Rydberg blockade on a 23-site patch of the square lattice, at detuning Δ = 1

23 atoms sit on a square grid of spacing 1 (dots are empty):
  1  2  3  4  .
  5  6  7  8  9
 10 11 12 13 14
 15 16 17 18 19
  . 20 21 22 23
A radius of 1.6 blockades 66 pairs. No such pair may be doubly excited. In units of half the Rabi frequency, H = −Σ σˣᵢ − Δk on the allowed configurations, where k counts excited atoms and Δ = 1. Bound the lowest energy E₀.

Bounds, including those on Hψ/ψ, ⟨k⟩ and the cliques' levels, are rounded outwards (lower ones down, upper ones up). Widths come from the printed bounds.

Keeping the blockade only inside the cliques {1,2,5,6}, {3,4,7}, {8,9,13,14}, {10,11,15}, {12}, {16,17,20,21}, {18,19,22,23} enlarges the space, which can only lower the energy. Each clique is then a superatom whose drive grows as √size, with lowest level −(1 + √(1 + 4×4))/2 > −2.562, −(1 + √(1 + 4×3))/2 > −2.303 and −(1 + √(1 + 4×1))/2 > −1.619, so E₀ ≥ −4×2.562 − 2×2.303 − 1.619 = −16.473.

Off-diagonal elements are ≤ 0, so E₀ ≥ min Hψ/ψ for any ψ > 0 (Barta). The N(k) configurations with k excitations leave at most F(k) atoms free to be excited. Take ψ = 0.72ᵏ. Then Hψ/ψ (last column) is lowest for an excited set that leaves the most free:
k | N | such a set | its free atoms | F | −k/0.72 − k − 0.72F ≥
0 | 1 | {} | {1…23} | 23 | −16.56
1 | 23 | {1} | {3,4,7…23} | 19 | −16.07
2 | 187 | {1,3} | {9…23} | 15 | −15.58
3 | 675 | {1,3,9} | {10,11,12,15…23} | 12 | −15.81
4 | 1113 | {1,3,9,10} | {12,17…23} | 8 | −15.32
5 | 791 | {1,3,9,10,12} | {19…23} | 5 | −15.55
6 | 233 | {1,3,9,10,12,20} | {19,22,23} | 3 | −16.5
7 | 23 | {1,3,9,10,12,19,20} | {} | 0 | −16.73
So this ψ gives E₀ ≥ −16.73. From above, ψ = 0.7ᵏ weights the rows by N×0.49ᵏ ≈ 1, 11.3, 44.9, 79.4, 64.2, 22.3, 3.23, 0.156. The unrounded weights give ⟨k⟩ ≥ 3.215, so E₀ ≤ −(1 + 2/0.7)⟨k⟩ ≤ −12.40.

Now let ψ be any function of k. Barta gives E₀ ≥ −15.7 if every ratio r(k) = ψ(k+1)/ψ(k) has F(k)r(k) ≤ 15.7 − k − k/r(k−1). Rounding each down:
  r(0) = 15.7/23 → 0.6826
  r(1) = (15.7 − 1 − 1/0.6826)/19 → 0.6965
  r(2) = (15.7 − 2 − 2/0.6965)/15 → 0.7218
  r(3) = (15.7 − 3 − 3/0.7218)/12 → 0.7119
  r(4) = (15.7 − 4 − 4/0.7119)/8 → 0.7601
  r(5) = (15.7 − 5 − 5/0.7601)/5 → 0.8243
  r(6) = (15.7 − 6 − 6/0.8243)/3 → 0.807
and finally 15.7 − 7 − 7/0.807 ≈ 0.026 ≥ 0. This is a tridiagonal eigenproblem with squared off-diagonals (k+1)F(k) = 23, 38, 45, 48, 40, 30, 21. Rayleigh's upper bound replaces F(k) by its mean (k+1)N(k+1)/N(k), giving 23, 2²×187/23 ≈ 32.5, 3²×675/187 ≈ 32.5, 4²×1113/675 ≈ 26.4, 5²×791/1113 ≈ 17.8, 6²×233/791 ≈ 10.6, 7²×23/233 ≈ 4.84.

Or each excited atom brings its own factor:
atoms | neighbours | factor | true occupation ≈
1, 23 | 1: {2,5,6} | 0.72 | 0.46
4, 9, 15, 20 | 4: {3,7,8,9} | 0.85 | 0.22
2, 5, 19, 22 | 2: {1,3,5,6,7} | 0.72 | 0.09
3, 10, 14, 21 | 3: {2,4,6,7,8} | 0.85 | 0.34
8, 16 | 8: {3,4,7,9,12,13,14} | 0.3 | 0.01
6, 18 | 6: {1,2,3,5,7,10,11,12} | 0.42 | 0.01
7, 11, 13, 17 | 7: {2,3,4,6,8,11,12,13} | 0.46 | 0.03
12 | 12: {6,7,8,11,13,16,17,18} | 1.06 | 0.48
Of the 3046 configurations, none is worse than the first of these three:
  {5,7,9,15,17,19} excited, none free: −6 − 2/0.72 − 2/0.46 − 2/0.85 ≥ −15.479
  {1,7,9,15,17,19} excited, none free: −6 − 2/0.72 − 2/0.46 − 2/0.85 ≥ −15.479
  {1,7,9,10,17,19} excited, none free: −6 − 2/0.72 − 2/0.46 − 2/0.85 ≥ −15.479
So E₀ ≥ −15.479, against −16.73 with one factor.

Barta's and Rayleigh's bounds, each optimized separately, with parameters counted after symmetry and widths relative to the 6.2805 that driving provably gains below −7:
  ψ(k), from the two tridiagonal eigenvalues (7 parameters): [−15.6984, −12.4998], 51%
  a factor per excited atom (8 parameters, 0.1 s): [−15.4485, −13.1760], 36%
  × a function of k (14 parameters): [−14.7224, −13.1951], 24%
  × a factor per free atom (21 parameters, 0.1 s): [−13.7054, −13.2670], 7.0%
  × pair factors at distance 2 in the blockade graph (43 parameters, 0.4 s): [−13.5152, −13.2727], 3.9%
  eigenvector (all 3046 configurations): [−13.2806, −13.2805]

Elsewhere ψ(k) gives [−4.78, −4.40] at Δ = −4, [−11.94, −9.68] at Δ = 0, [−20.51, −16.79] at Δ = 2 and [−141.04, −140.24] at Δ = 20. For large Δ the ends approach −7Δ − 21/Δ and −7Δ − 4.84/Δ.